Ground state of 10 particles with the inverse-cube repulsion 1/r³ on a cone

10 identical classical particles lie on the cone z = ρ, ρ ≤ 1 (ρ is the distance from the z axis). Each of the 45 pairs adds v = 1/r³, with r the straight-line distance. Enclose the lowest energy E₀ over all configurations.

Bounds are rounded outwards (lower ones down, upper ones up). Gaps come from the printed bounds, and shares of the gap are rounded so that they add up.

The tangent in r² at r = 1.49 gives v ≥ 0.75575 − 0.20425r² (rounded outwards). All points lie in a ball of squared radius 1, so Σ_pairs r² ≤ 100, and E₀ ≥ 13.5. A regular 10-gon at ρ = 1 has the distances 0.618, 1.176, 1.618, 1.902, 2. Unrounded, they give v = 4.24, 0.616, 0.236, 0.145, 0.125, so E₀ ≤ 53.0.

The best of 600 numerical descents (point group Cs), with its particles grouped by place on the meridian, and with distances and energies from the unrounded positions:
particles | ρ | z | azimuths φ (°) | nearest r | Σv within
1 | 0 | 0 | – | 0.685 | 0
1 | 0.484 | 0.484 | 202 | 0.685 | 0
8 | 1 | 1 | 0 44 88 132 178 226 272 316 | 0.75 to 0.77 | 22.5501
Pairs between rows add 3.1176 (1 with 2), 2.8284 (1 with 3), 7.0113 (2 with 3). The total, verified and rounded up, gives E₀ ≤ 35.508.

Let K(x, x′) = Σ_m K_m(s, s′) cos m(φ − φ′), s being the place on the meridian. If each K_m is a positive semidefinite form in a few functions of s, then Σ_ij K, with i = j included, is a sum of squares. Subtracting it and sharing the one-body terms among the pairs gives E₀ ≥ 45 min [v − 2K(x, x′) + W(x) + W(x′)] with W = −K(x, x)/9. With functions adapted to the trial configuration above, a semidefinite program picks K at sampled positions, and the minimum is then bounded rigorously on small cells that cover all positions. Its dual, the relaxed optimum, is a pair distribution that no configuration need have. The table gives its (uncertified) particle count and mean z in zones cut midway between the rows above. Gaps are relative to 10a|v′(a)| = 71.1, with a = 0.750 the median nearest distance.
functions for m = 0, 1, … | relaxed optimum | lower bound | gap | seconds
3 1 1 | 1 at ≈0, 0.01 at 0.53, 8.99 at 1 | 20.6 | 21% | 7.3
4 2 1 1 1 | 0.46 at ≈0, 2.03 at 0.5, 7.51 at 1 | 30.53 | 7.0% | 7.8
5 3 3 2 1 1 1 | 0.64 at ≈0, 1.92 at 0.47, 7.44 at 1 | 34.734 | 1.1% | 8.1
7 5 4 4 3 2 2 1 1 1 | 0.87 at ≈0, 1.58 at 0.48, 7.55 at 1 | 35.093 | 0.58% | 8.9
9 7 7 6 5 4 4 3 3 2 2 1 1 1 | 0.87 at ≈0, 1.56 at 0.48, 7.57 at 1 | 35.168 | 0.48% | 11

A harmonic costs nothing on a thin ring where its own sum vanishes. On the trial's largest row, the unrounded angles give Σ_ij cos m(φ − φ′) = 0.02, 0.01, 0.01, 0.01, 0.02, 0.1, 0.96, 60.79, 2, 0.17, 0.06, 0.06, 0.16 for m = 1 to 13. Of the best kernel's gap of 0.340 (with shares from unrounded values), 65% is the trial's Σ_ij K, led by m = 1 (36%), m = 0 (18%), m = 2 (4%) and m = 9 (4%). Passing from sampled positions to whole cells loses 4%, and the rest is pairs above the minimum.

The number n of particles with z < 0.75 is 2 in the trial and 2.43 in the best kernel's relaxed optimum. Once n is fixed, pairs with two, one or no particles there can have separate minima. For n = 2 a new kernel gives 1 × (−0.831358) + 16 × 0.881825 + 28 × 0.790699 ≥ 35.417. One more kernel is made for n = 0 to 1 together and one for n = 3 to 10 together (32 s in all), and each n takes the best bound from any kernel, the earlier ones included:
n | E, at least
0 | 50.571
1 | 38.424
2 | 35.417
3 | 35.481
4 | 36.379
5 to 10 | 35.737
Bounds above 35.508 rule out all but n = 2 and 3 for a ground state. In all, 35.417 ≤ E₀ ≤ 35.508, a gap of 0.13% against the tangent's 31%.